The Jordan–Wigner solution of a cluster–Ising model in a field on an open chain of four sites

Each site has a spin ½ with Pauli matrices X, Y, Z, and a string is a product of these. Enclose the lowest eigenvalue E₀ of
  (a) H = −X₁Z₂X₃ − X₂Z₃X₄ + X₁X₂ − 2X₂X₃ + X₃X₄ − Z₁ − 3Z₂ − 3Z₃ − Z₄
  (b) H = −2X₁Z₂X₃ − 2X₂Z₃X₄ − X₁X₂ − X₂X₃ − X₃X₄ − Z₁ − Z₂ − Z₃ − Z₄
  (c) H = −2X₁Z₂X₃ − 2X₂Z₃X₄ − X₁X₂ − X₂X₃ − X₃X₄ − 3Z₁ − Z₂ − Z₃ − 3Z₄
  (d) H = −X₁Z₂X₃ − X₂Z₃X₄ + X₁X₂ + 2X₂X₃ + X₃X₄ − 3Z₁ − 3Z₂ − 3Z₃ − 3Z₄

Bounds, including intermediate ones, are rounded outwards (lower ones down, upper ones up). Percentages come from the rounded numbers as printed.

(a) Let aⱼ = Z₁⋯Zⱼ₋₁Xⱼ and bⱼ = Z₁⋯Zⱼ₋₁Yⱼ, which all anticommute and square to 1. Then X₁Z₂X₃ = ia₃b₁, X₂Z₃X₄ = ia₄b₂, X₁X₂ = ia₂b₁, X₂X₃ = ia₃b₂, X₃X₄ = ia₄b₃, Z₁ = −ia₁b₁, Z₂ = −ia₂b₂, Z₃ = −ia₃b₃, Z₄ = −ia₄b₄. So H = Σ Mⱼₖ iaⱼbₖ. Rotating the a's and the b's separately makes M diagonal, so the levels are Σ ±ε over its singular values ε.

Here M = [[1, 0, 0, 0], [1, 3, 0, 0], [−1, −2, 3, 0], [0, −1, 1, 1]] and MMᵀ = [[1, 1, −1, 0], [1, 10, −7, −3], [−1, −7, 14, 5], [0, −3, 5, 3]], with characteristic polynomial x⁴ − 28x³ + 154x² − 220x + 81. Its roots x = ε² give
  0.76 < ε < 0.77, where it goes from about 0.021 to −1.0
  1.16 < ε < 1.17, where it goes from about −1.1 to 0.11
  2.19 < ε < 2.2, where it goes from about 8.3 to −2.1
  4.6 < ε < 4.61, where it goes from about −426 to 190
The lowest level is at least −0.77 − 1.17 − 2.2 − 4.61 = −8.75 and at most −8.710.

So −8.750 ≤ E₀ ≤ −8.710, and the gap 2ε to the next level is at least 1.52. The term-by-term bound, −14, is 60% deeper than this lower bound.

(b) Here M = [[1, 0, 0, 0], [−1, 1, 0, 0], [−2, −1, 1, 0], [0, −2, −1, 1]] and MMᵀ = [[1, −1, −2, 0], [−1, 2, 1, −2], [−2, 1, 6, 1], [0, −2, 1, 6]], with characteristic polynomial x⁴ − 15x³ + 63x² − 50x + 1 = (x − 1)(x³ − 14x² + 49x − 1). Its roots x = ε² give
  ε² = 1, so ε = 1
  0.14 < ε < 0.15, where x³ − 14x² + 49x − 1 goes from about −0.045 to 0.095
  2.57 < ε < 2.58, where it goes from about 0.031 to −0.21
  2.71 < ε < 2.72, where it goes from about −0.13 to 0.17
The lowest level is at least −0.15 − 1 − 2.58 − 2.72 = −6.45 and at most −6.420.

So −6.450 ≤ E₀ ≤ −6.420, and the gap 2ε to the next level is at least 0.28. The term-by-term bound, −11, is 71% deeper than this lower bound.

(c) Here M = [[3, 0, 0, 0], [−1, 1, 0, 0], [−2, −1, 1, 0], [0, −2, −1, 3]] and MMᵀ = [[9, −3, −6, 0], [−3, 2, 1, −2], [−6, 1, 6, 1], [0, −2, 1, 14]], with characteristic polynomial x⁴ − 31x³ + 271x² − 466x + 81. Its roots x = ε² give
  0.44 < ε < 0.45, where it goes from about 0.72 to −2.5
  1.41 < ε < 1.42, where it goes from about −2.3 to 5.6
  3.78 < ε < 3.79, where it goes from about 0.17 to −1.9
  3.8 < ε < 3.81, where it goes from about −2.0 to 0.037
The lowest level is at least −0.45 − 1.42 − 3.79 − 3.81 = −9.47 and at most −9.430.

So −9.470 ≤ E₀ ≤ −9.430, and the gap 2ε to the next level is at least 0.88. The term-by-term bound, −15, is 58% deeper than this lower bound.

(d) Here M = [[3, 0, 0, 0], [1, 3, 0, 0], [−1, 2, 3, 0], [0, −1, 1, 3]] and MMᵀ = [[9, 3, −3, 0], [3, 10, 5, −3], [−3, 5, 14, 1], [0, −3, 1, 11]], with characteristic polynomial x⁴ − 44x³ + 666x² − 3916x + 6561. Its roots x = ε² give
  1.65 < ε < 1.66, where it goes from about 3.1 to −36
  3.16 < ε < 3.17, where it goes from about −1.9 to 11
  3.7 < ε < 3.71, where it goes from about 2.9 to −8.8
  4.19 < ε < 4.2, where it goes from about −6.5 to 31
The lowest level is at least −1.66 − 3.17 − 3.71 − 4.2 = −12.74 and at most −12.700.

So −12.740 ≤ E₀ ≤ −12.700, and the gap 2ε to the next level is at least 3.3. The term-by-term bound, −18, is 41% deeper than this lower bound.